Temple's inequality by Wick ordering in two dimensions

(a) A particle in two dimensions has H = −∇² + V with V = 2x⁴ + y⁴/5 + x² − xy + y² (ħ²/2m = 1). E₀ is its lowest energy. Enclose E₀ from the mean and variance of H in a Gaussian.
(b) As in (a), with V = 2x⁴ + y⁴/5 + x² − 2xy + y².

Bounds are rounded outwards (lower ones down, upper ones up), and energy variances are rounded up. Gaps and percentages come from the rounded numbers as printed.

(a) The ground state is unchanged by every reversal of coordinates that keeps V; let E₁ be the next such level. With V₀ = 16x²/9 + 16y²/9,
  V − V₀ = 2(x² − y²/8 − 7/36)² + (27/160)(y² − 70/27)² + (1/2)(xy − 1)² − 277/162
V₀'s first such excited state is the one that grows as x² times its Gaussian, at 4/3 + 4/3 + 8/3 + 8/3 = 8, so E₁ ≥ 8 − 277/162 > 31/5 = ρ. If E₁ ≥ ρ, then (H − E₀)(H − ρ) ≥ 0, so a state of mean energy η < ρ and variance σ² gives Temple's bounds η − σ²/(ρ − η) ≤ E₀ ≤ η.

If a Gaussian φ² gives x the variance α, the Wick powers :x²: = x² − α, :x³: = x³ − 3αx and :x⁴: = x⁴ − 6αx² + 3α² are orthogonal, with ⟨(:xⁿ:)²⟩ = n!αⁿ. Mixed powers are their products. In them, the constant term of Hφ/φ is η and the rest gives σ².

Take φ = e^(−x² − y²/2), with variances (1/4, 1/2). Then
  Hφ/φ = 2x⁴ + y⁴/5 − 3x² − xy + 3
    = 2:x⁴: + (1/5):y⁴: − :xy: + (3/5):y²: + 111/40
  σ² = 2²(3/32) + (1/5)²(3/2) + (1/8) + (3/5)²(1/2) ≤ 0.74
with 51% of that from :x⁴:. So η = 111/40 and E₀ ≥ 111/40 − 0.74/(31/5 − 111/40) = 14023/5480 > 2.558.

Take φ = e^(−x² − 2y²/3), with variances (1/4, 3/8). Then
  Hφ/φ = 2x⁴ + y⁴/5 − 3x² − xy − 7y²/9 + 10/3
    = 2:x⁴: + (1/5):y⁴: − :xy: − (59/180):y²: + 2641/960
  σ² = 2²(3/32) + (1/5)²(243/512) + (3/32) + (59/180)²(9/32) ≤ 0.518
with 72% of that from :x⁴:. So η = 2641/960 and E₀ ≥ 2641/960 − 0.518/(31/5 − 2641/960) > 2.600.

So 2.600 ≤ E₀ ≤ 2.752, a gap of 5.6% of the zero-point energy. Numerically (uncertified) E₀ ≈ 2.7088. On the same scale the lower bounds 2.558 and 2.600 miss it by 5.6% and 4.0%, and the upper bounds 2.775 and 2.752 by 2.4% and 1.6%.

(b) With V₀ = x² + y²,
  V − V₀ = 2(x² − y²/12 − 1/3)² + (67/360)(y² − 80/67)² + (1/3)(xy − 1)² + (4/3)(x − y/2)² − 55/67
V₀'s first such excited state is the one that grows as x² times its Gaussian, at 1 + 1 + 2 + 2 = 6, so E₁ ≥ 6 − 55/67 > 51/10 = ρ.

Take φ = e^(−x² − y²/2), with variances (1/4, 1/2). Then
  Hφ/φ = 2x⁴ + y⁴/5 − 3x² − 2xy + 3
    = 2:x⁴: + (1/5):y⁴: − 2:xy: + (3/5):y²: + 111/40
  σ² = 2²(3/32) + (1/5)²(3/2) + 2²(1/8) + (3/5)²(1/2) ≤ 1.12
with 45% of that from :xy:. So η = 111/40 and E₀ ≥ 111/40 − 1.12/(51/10 − 111/40) = 8531/3720 > 2.29.

Take φ = e^(−x² − 3y²/4), with variances (1/4, 1/3). Then
  Hφ/φ = 2x⁴ + y⁴/5 − 3x² − 2xy − 5y²/4 + 7/2
    = 2:x⁴: + (1/5):y⁴: − 2:xy: − (17/20):y²: + 111/40
  σ² = 2²(3/32) + (1/5)²(8/27) + 2²(1/12) + (17/20)²(2/9) ≤ 0.881
with 43% of that from :x⁴:. So η = 111/40 and E₀ ≥ 111/40 − 0.881/(51/10 − 111/40) = 44567/18600 > 2.39.

So 2.39 ≤ E₀ ≤ 2.78, a gap of 15% of the zero-point energy. Numerically (uncertified) E₀ ≈ 2.656. On the same scale the lower bounds 2.29 and 2.39 miss it by 14% and 10%, and the upper bounds 2.78 and 2.78 by 4.7% and 4.7%.